A moment bootstrap for the t–J model on a two-dimensional net with triangles, four-rings and two sites per cell at n = 3/8

Spin-½ electrons move on an infinite two-dimensional lattice with sites A and B in each cell, and the operators c are projected so that no site is doubly occupied. Each cell's bonds, with the far end's cell offset in brackets, are of three types:
  α: A–B, A–B(1,1)
  β: B–B(0,1)
  γ: B–B(1,1)
Coordination numbers are 2 for A, and 6 for B.

  H = Σ_bonds [−t T_ij + J(S_i·S_j − (1/4) n_i n_j)],

with T_ij = Σ_σ (c†_iσ c_jσ + h.c.), n_i = n_i↑ + n_i↓ and S_i the spin at i. Here t = 1 and J = 2. There are n = 3/8 electrons per site, or 3/4 per cell, and e is the ground-state energy per site. Which families of operators raise the lower bound on e most?

Bounds on e are rounded outwards (lower ones down, upper ones up). Gaps and percentages come from the rounded bounds.

For any operators O_a, the matrix ⟨O_a† O_b⟩ is positive semidefinite. The expectation values (moments) of a ground state averaged over the symmetries of H obey this. So the least energy of all symmetric moments that do, and that have the given density, is a lower bound, which a sum of squares certifies. Sites are named by position, so B10 is site B of cell (1,0). The equations of motion
  [c↑(A00), H] = −[c↑(B00) + c↑(B11)] − 0.5 [n(B00) + n(B11)] c↑(A00) + ([S(B00) + S(B11)]·σ c(A00))↑ + 0.5 n(A00) [c↑(B00) + c↑(B11)] − (S(A00)·σ [c(B00) + c(B11)])↑,
  [c↑(B11), H] = −[c↑(A00) + c↑(B00) + c↑(B10) + c↑(A11) + c↑(B12) + c↑(B22)] − 0.5 [n(A00) + n(B00) + n(B10) + n(A11) + n(B12) + n(B22)] c↑(B11) + ([S(A00) + S(B00) + S(B10) + S(A11) + S(B12) + S(B22)]·σ c(B11))↑ + 0.5 n(B11) [c↑(A00) + c↑(B00) + c↑(B10) + c↑(A11) + c↑(B12) + c↑(B22)] − (S(B11)·σ [c(A00) + c(B00) + c(B10) + c(A11) + c(B12) + c(B22)])↑
suggest which O to try, with σ the Pauli matrices.

Positive density matrices on single bonds, kept throughout, give e ≥ −1.8107. At that optimum the amplitudes g = ⟨c†_i↑ c_j↑⟩ around site B have Σg² = 2 × 0.133² + 4 × 0.038² ≈ 0.041, within Pauli's limit ⟨n↑⟩(1 − ⟨n↑⟩) = 0.320 × 0.680 ≈ 0.218. Operators are taken from windows: those of radius 0 to 2, counted in bonds, around the site B00 hold 1, 7 and 21 sites. Taking as O every c_i and c†_i in the largest window gives −1.7929. That optimum has Σg² = 2 × 0.125² + 2 × 0.015² + 2 × 0.188² ≈ 0.102. The site is empty, spin up or spin down with probabilities 0.375, 0.3125 and 0.3125, and Cauchy–Schwarz limits Σg² to 0.375 × 0.3125 ≈ 0.117.

Upper bounds come from trial states. Uncorrelated sites, filled at random, have energy −9/64. A Fermi sea with one fixed spin direction on each site (hardly any net spin) gives e ≤ −0.8501. Separate strips holding 11/12 of the bonds, in matrix-product states of bond dimension 120, give e ≤ −1.1646. A gap is the distance from a lower bound to −1.1646, relative to the energy −9/64 + 1.1646 ≈ 1.0240 gained over the uncorrelated sites.

Each round now tries every remaining family and keeps the best. One-site operators fill the window of radius 2, and the others that of radius 1, which has 8 bonds. Here a pair i, j is a bond; a triple i, j, k is any three connected sites; l is two bonds from i; ñ_i = n_i − 2/3. Adjoints and all spin components are included. The 5-site ρ is the density matrix of the sites A00 B00 B01 B11 B12. A ground state also has ⟨[H, O]⟩ = 0, which is tried for number-conserving O of low degree whose equation needs no new moments. Trials above a size limit were skipped. Each entry is the rise of the rounded lower bound, in percent of the distance 0.6283 from −1.7929 to the upper bound, and 0 stands for anything under 0.05.
family | new moments at first | round 1 | round 2 | round 3 | round 4 | round 5
{n_i, S_i, c†_i c_j} | 158 | 11.7 | 3.2 | 1.0 | not tried | not tried
c_i c_j | 24 | 0.9 | 0 | 0 | 0 | 0
ñ_i c_j | 94 | 3.0 | 4.1 | not tried | not tried | not tried
S_i c_j | 118 | 56.1 | kept | kept | kept | kept
S_i S_j | 26 | 11.8 | 0 | 0 | 0 | 0
c†_i c_j c_k | 628 | 2.9 | 7.8 | kept | kept | kept
c_i c_j c_k | 281 | 0.8 | 0 | 4.0 | kept | kept
ñ_i c_l | 160 | 0 | 0 | not tried | not tried | not tried
S_i c_l | 208 | 0 | 7.1 | not tried | not tried | not tried
5-site ρ | 298 | 38.9 | 4.7 | 2.2 | 0.6 | 0.4
⟨[H, O]⟩ = 0 | 0 | no equations | no equations | 0.5 | 0.7 | kept
Once S_i c_j is in, the gain from S_i c_l grows from 0% to 7.1%. Once S_i c_j is in, the gain from c†_i c_j c_k grows from 2.9% to 7.8%. Most of what 5-site ρ offered in round 1 is also supplied by S_i c_j. Most of what S_i S_j offered in round 1 is also supplied by S_i c_j.

In the ladder each row adds to those above it. The last columns are some uncertified means at one optimum. Sums and limits use their unrounded values.
added | moments | largest matrix | seconds for this solve alone | lower bound | gap | T_ij on α | T_ij on β | S_i·S_j on β | T_ij on γ | S_i·S_j on γ | Σg² | its Cauchy–Schwarz limit
bonds only | 11 | 2 | <0.1 | −1.8107 | 63% | 0.530 | 0.151 | −0.423 | 0.151 | −0.423 | 0.041 | 0.115
c_i | 40 | 21 | <0.1 | −1.7929 | 61% | 0.500 | 0.060 | −0.446 | 0.750 | −0.188 | 0.102 | 0.117
S_i c_j | 158 | 37 | 0.1 | −1.4402 | 27% | 0.466 | 0.300 | −0.162 | 0.411 | −0.167 | 0.060 | 0.121
c†_i c_j c_k | 803 | 127 | 3 | −1.3913 | 22% | 0.443 | 0.305 | −0.156 | 0.397 | −0.164 | 0.056 | 0.120
c_i c_j c_k | 803 | 127 | 3 | −1.3662 | 20% | 0.451 | 0.296 | −0.143 | 0.402 | −0.149 | 0.057 | 0.120
⟨[H, O]⟩ = 0 | 803 | 127 | 3 | −1.3621 | 19% | 0.422 | 0.304 | −0.145 | 0.413 | −0.157 | 0.055 | 0.118
5-site ρ | 1022 | 127 | 5 | −1.3593 | 19% | 0.424 | 0.309 | −0.144 | 0.414 | −0.154 | 0.056 | 0.118
A spin with six neighbours has Σ_j S_i·S_j ≥ −2. In the row 'c_i', site B holds a spin with probability 0.625, which allows −1.250, yet the sum is −1.299. The later rows respect this to 0.01 at that site.

From the bound −1.3593 after round 5, leaving out c_i costs 0.1259; S_i c_j costs 0.1237; c†_i c_j c_k costs 0.0516; c_i c_j c_k costs 0.0159; ⟨[H, O]⟩ = 0 costs 0.0030; 5-site ρ costs 0.0028.

The gap 0.1947 of the best bound splits among the terms of H by the difference of their uncertified means:
term | coefficient per site | mean in the bound | in the best trial state | part of the gap
T_ij on α bonds | −1 | 0.424 | 0.460 | −0.036
S_i·S_j on α bonds | 2 | −0.028 | −0.036 | −0.016
n_i n_j on α bonds | −0.5 | 0.048 | 0.065 | −0.009
T_ij on β bonds | −0.5 | 0.309 | 0.155 | 0.077
S_i·S_j on β bonds | 1 | −0.144 | −0.059 | 0.085
n_i n_j on β bonds | −0.25 | 0.410 | 0.319 | 0.023
T_ij on γ bonds | −0.5 | 0.414 | 0.415 | −0.001
S_i·S_j on γ bonds | 1 | −0.154 | −0.105 | 0.049
n_i n_j on γ bonds | −0.25 | 0.375 | 0.284 | 0.023

Result: −1.3593 ≤ e ≤ −1.1646, a gap of 19%. The best mean-field energy found, −0.8501, is too high by 0.3145 to 0.5092.